Do 6fπ and 6hπ cross in BH⁵⁺?

An electron in ℝ³ has H = −½Δ − 5/r_A − 1/r_B in atomic units, with A and B fixed R apart. In ξ = (r_A+r_B)/R and η = (r_B−r_A)/R, the level 6fπ has axial angular momentum m = 1, 2 nodes in ξ and 2 nodes in η, and 6hπ has m = 1, no node in ξ and 4 nodes in η (the names are those of the united atom). Are their energies E(R) ever equal?

Bounds are rounded outwards (lower ones down, upper ones up). The column "apart by at least" and the percentage come from the printed bounds.

6fπ starts from charge 6's 6f as −1/2 − 0.003968R². 4pπ, 5dπ and 6fπ never cross, so at large R they end at −25/32 (n = 4 on A), −1/2 (n = 5 on A) and −25/72 (n = 6 on A), 6fπ with parabolic numbers n₁ = 2, n₂ = 2. There it is about −25/72 − 1/R.
6hπ starts from charge 6's 6h as −1/2 − 0.001166R². 2pπ, 3dπ, 4fπ, 5gπ and 6hπ never cross, so at large R they end at −25/8 (n = 2 on A), −25/18 (n = 3 on A), −25/32 (n = 4 on A), −1/2 (n = 5 on A) and −25/72 (n = 6 on A), 6hπ with parabolic numbers n₁ = 0, n₂ = 4. There it is about −25/72 − 1/R − 36/(5R²).
These series put 6fπ lower at small R and 6hπ lower at large R.

With E = −2p²/R², 2r_Ar_B(H−E) is the sum of X = −∂(ξ²−1)∂ + 1/(ξ²−1) + p²(ξ²−1) − 6Rξ on ξ > 1 and Y = −∂(1−η²)∂ + 1/(1−η²) + p²(1−η²) − 4Rη on |η| < 1. 6fπ pairs X's third eigenvalue α with Y's third β, and 6hπ the lowest with the fifth. As α + β grows with p and vanishes at the level, a level is above a trial energy exactly when its α + β > 0 there. On Laguerre and Legendre series, X and Y are diagonal plus a sum of squares. Dropping the squares beyond a cut gives exact floors under α and β, and zeroing the coefficients beyond it gives ceilings.
At R = 2 and p = 1.008, 6fπ has α ≤ −13.14 and β ≤ 13.05, so α + β ≤ −0.09; 6hπ has α ≥ −30.57 and β ≥ 30.76, so α + β ≥ 0.19. So 6fπ < −2(1.008/2)² < 6hπ.
At R = 3.5 and p = 1.77, 6fπ has α ≥ −14.6 and β ≥ 14.9, so α + β ≥ 0.3; 6hπ has α ≤ −32.58 and β ≤ 32.36, so α + β ≤ −0.22. So 6hπ < −2(1.77/3.5)² < 6fπ.
Hence they cross between 2 and 3.5. At 3.5, cuts at N Laguerre and L Legendre terms give:
N | L | 6hπ | 6fπ | apart by at least | time
4 | 6 | [−0.562, −0.505] | [−0.515, −0.488] | overlap | 10 ms
5 | 8 | [−0.5161, −0.5152] | [−0.5027, −0.5025] | 0.0125 | 10 ms

Bisecting [2, 3.5], with cuts that enclose each level to 1/30 of their difference before rounding:
R | 6fπ | 6hπ | lower | N, L (each the larger of the two levels')
3 | [−0.5078, −0.5076] | [−0.5111, −0.5110] | 6hπ | 6, 9
2.5 | [−0.5105, −0.5104] | [−0.5076, −0.5075] | 6fπ | 6, 9
2.8 | [−0.50908, −0.50906] | [−0.50960, −0.50958] | 6hπ | 6, 9
2.6 | [−0.5102, −0.5100] | [−0.5083, −0.5082] | 6fπ | 6, 9
2.7 | [−0.50965, −0.50963] | [−0.50890, −0.50888] | 6fπ | 6, 9
2.75 | [−0.50938, −0.50936] | [−0.50924, −0.50923] | 6fπ | 6, 10
2.78 | [−0.50920, −0.50919] | [−0.50946, −0.50944] | 6hπ | 6, 9
2.76 | [−0.5093111, −0.5093109] | [−0.5093059, −0.5093057] | 6fπ | 7, 10
2.77 | [−0.50926, −0.50925] | [−0.50938, −0.50937] | 6hπ | 6, 10
2.765 | [−0.509283, −0.509281] | [−0.509342, −0.509340] | 6hπ | 7, 10
A crossing lies in [2.76, 2.765], a range of 0.18%. The product RE falls as R grows, by the virial theorem, so the energy there is between 2.765×(−0.50929)/2.76 ≥ −0.5103 and 2.76×(−0.50931)/2.765 ≤ −0.5083, using long cuts for 6fπ's floor at 2.765 and its ceiling at 2.76.

There, uncertified, 6fπ has kinetic energy 0.493, ⟨ξ⟩ = 2.89 and ⟨η⟩ = −0.12 in its eigenfunctions of X and Y, and 6hπ has 0.529, 3.91 and −0.08, so the slopes differ by 0.036/2.76 ≈ 0.013. Both have m = 1, yet the non-crossing rule fails, because α is a further conserved quantity: about −13.9 for 6fπ and −31.5 for 6hπ.

Since RE falls, on a stretch [x, y] the difference 6fπ − 6hπ is at least (y × 6fπ's floor at y − x × 6hπ's ceiling at x)/y:
on [5.42, 6], (5.42×0.537 − 6×0.47)/6 ≥ 0.0150;
on [4.99, 5.42], (4.99×0.532 − 5.42×0.478)/5.42 ≥ 0.0117;
on [4.66, 4.99], (4.66×0.528 − 4.99×0.483)/4.99 ≥ 0.0100;
on [4.41, 4.66], (4.41×0.525 − 4.66×0.488)/4.66 ≥ 0.00883;
on [4.21, 4.41], (4.21×0.522 − 4.41×0.491)/4.41 ≥ 0.00732;
on [4.04, 4.21], (4.04×0.52 − 4.21×0.494)/4.21 ≥ 0.00500;
on [3.9, 4.04], (3.9×0.519 − 4.04×0.496)/4.04 ≥ 0.00501;
on [3.5, 3.516], (3.5×0.515 − 3.516×0.503)/3.516 ≥ 0.00965.
With 4 more such stretches, not shown, that excludes a crossing from 3.5 to 6.